Exactly solvable pieces for the SU(4) Heisenberg model on the J₁–J₂ square lattice, J = (1, 1)

SU(4) spins, each with four colours, sit on the infinite J₁–J₂ square lattice. Its 2D cell has one site (A), and A(1,0) is A shifted by (1,0) cells. Each cell's four bonds form two symmetry classes:
class 1, J₁ = 1: A–A(1,0), A–A(0,1) (first neighbours, making a connected net)
class 2, J₂ = 1: A–A(1,1), A–A(1,−1) (second neighbours, making separate nets)
H = Σ J Pᵢⱼ counts each bond once, and Pᵢⱼ swaps two sites' colours. Bound the ground-state energy per site, e.

Decimal bounds are rounded outwards (lower ones down, upper ones up). Gaps and percentages come from the printed numbers.

Let pₖ be the mean of ⟨P⟩ over class k. The classes have 2 and 2 bonds per site, so e = 2p₁ + 2p₂. An operator inequality on a small piece, averaged over its symmetry copies, constrains p₁ and p₂ in any state. Minimizing e under such constraints gives a lower bound. A piece's sites are numbered as listed. The sum C of all swaps within a set equals Σ (column − row) over the boxes of its Young diagram, which has at most four rows, and subsets' diagrams combine by the Littlewood–Richardson rule. Diagrams are given by row lengths, in the order of the C terms.

Single bonds allow −1 ≤ p₁, p₂ ≤ 1, so e ≥ −4, with the optimum p = (−1, −1).

Stars.
(a) On the eight-arm star {A, A(1,0), A(−1,0), A(0,1), A(0,−1), A(1,1), A(1,−1), A(−1,1), A(−1,−1)}, P₁₂+P₁₃+P₁₄+P₁₅+P₁₆+P₁₇+P₁₈+P₁₉ = C(1…9) − C(2…9) has minimum −3, at [3,3,2,1] [3,3,2] (C = −3, 0), [4,2,2,1] [4,2,2] (C = −1, 2), [4,3,1,1] [4,3,1] (C = 1, 4) and others, and next −2. Its bonds 1–2, 1–3, 1–4, 1–5 (class 1) and 1–6, 1–7, 1–8, 1–9 (class 2) give 4p₁ + 4p₂ ≥ −3, which the last optimum's −8 violates.
By (a), e = (1/2)(4p₁ + 4p₂) ≥ −3/2, now at p = (0, −3/4).

Simplices gain nothing, as p = (0, −3/4) still satisfies the one inequality kept for these pieces: 2p₁ + p₂ ≥ −3, from equal weights on the triangle {A, A(1,0), A(0,−1)}.

Complete multipartite pieces.
(b) On the complete bipartite graph of 2 + 4 sites {A, A(1,0), A(0,1), A(0,−1), A(1,1), A(1,−1)}, P₁₃+P₁₄+P₁₅+P₁₆+P₂₃+P₂₄+P₂₅+P₂₆ = C(1…6) − C(3…6) − C(1,2) has minimum −4, at [2,2,1,1] [2,2] [1,1] (C = −5, 0, −1), [3,1³] [3,1] [1,1] (C = −3, 2, −1), [2,2,1,1] [2,1,1] [2] (C = −5, −2, 1) and others, and next −3. Its bonds 1–3, 1–4, 2–5, 2–6 (class 1) and 1–5, 1–6, 2–3, 2–4 (class 2) give 4p₁ + 4p₂ ≥ −4, which the last optimum's −3 satisfies.
They gain nothing, as p = (0, −3/4) still satisfies all 4 inequalities kept for these pieces. The others aren't listed here.

Pieces with weighted inner bonds.
(c) On the triangle {A, A(1,0), A(0,1)}, 2(P₁₂+P₁₃) − P₂₃ = 2C(1…3) − 3C(2,3) has minimum −3, at [1³] [1,1] (C = −3, −1) and [2,1] [2] (C = 0, 1), and next 3, for example at [2,1] [1,1] (C = 0, −1). Its bonds 1–2, 1–3 (class 1) and 2–3 (class 2), counted with their weights, give 4p₁ − p₂ ≥ −3, which the last optimum's 3/4 satisfies.
They gain nothing, as p = (−1/4, −1/2) has the same energy and satisfies the earlier ones and all 59 inequalities kept for these pieces. The others aren't listed here.

Trial states give upper bounds.
A group of n sites, antisymmetrized in n colours, has P = −1 inside. Between groups of n and m sites with s colours in common, ⟨P⟩ = s/(nm).
Colour {A, A(−1,0), A(0,−1)} with 1,2,3 and {A(0,1)} with 4, and repeat by (2,0) and (1,−2). Then p₁ = (2 × (−1) + 4 × 0 + 2 × 1/3)/8 = −1/6 and p₂ = (−1 + 4 × 0 + 3 × 1/3)/8 = 0, so e ≤ −1/3 < −0.3333.
Colour {A, A(1,0), A(0,1), A(1,1)} with 1,2,3,4, and repeat by (2,0) and (0,2). Then p₁ = (4 × (−1) + 4 × 1/4)/8 = −3/8 and p₂ = (2 × (−1) + 6 × 1/4)/8 = −1/16, so e ≤ −7/8 = −0.875.
Random colours have e = 1, and the second state gains 15/8 on that.

Each row keeps the pieces above it, except in the last column. Gaps run from the exact fractions above to the −7/8 of the second state, relative to that gain.
pieces added | inequalities kept for these pieces (the strongest for each left side) | e ≥ | gap | e ≥ from these and single bonds
single bonds | 4 | −4.0000 | 167% | −4.0000
stars | 7 | −1.5000 | 33% | −1.5000
simplices | 1 | −1.5000 | 33% | −4.0000
complete multipartite pieces | 4 | −1.5000 | 33% | −2.0000
pieces with weighted inner bonds | 59 | −1.5000 | 33% | −1.8572
The last column also rests on:
  8p₁ + 12p₂ ≥ −8, from weights 2 (1–2, 1–3, 1–4, 1–5, 1–6, 1–7, 1–8, 1–9) and 1 (6–8, 6–9, 7–8, 7–9) on the 9-site piece {A, A(1,1), A(1,−1), A(−1,1), A(−1,−1), A(1,0), A(−1,0), A(0,1), A(0,−1)}
  for complete multipartite pieces, e = (1/2)(4p₁ + 4p₂) ≥ −2
  for pieces with weighted inner bonds, e = (1/7)(4p₁ − p₂) + (5/28)(8p₁ + 12p₂) ≥ −3/7 − 10/7 = −13/7
Of the inequalities kept in all rows together, 66 aren't printed above, as no bound in the table needs them.

So −1.5000 ≤ e ≤ −0.8750. With e ≤ −7/8, single bonds and the lettered inequalities force −0.750 ≤ p₁ ≤ 0.563; p₂ ≤ 0.250.

Varying J₂ alone also uses:
  4p₂ ≥ −3, from equal weights on the four-arm star {A, A(1,1), A(1,−1), A(−1,1), A(−1,−1)}
  8p₁ + 12p₂ ≥ −8, as above
The bound is then a broken line:
J₂ | optimal p | e ≥
0 to 1 | (−3/4, 0) | −3/2
1 to 3/2 | (−1/4, −1/2) | −1/2 − J₂
3/2 to 2 | (1/8, −3/4) | 1/4 − (3/2)J₂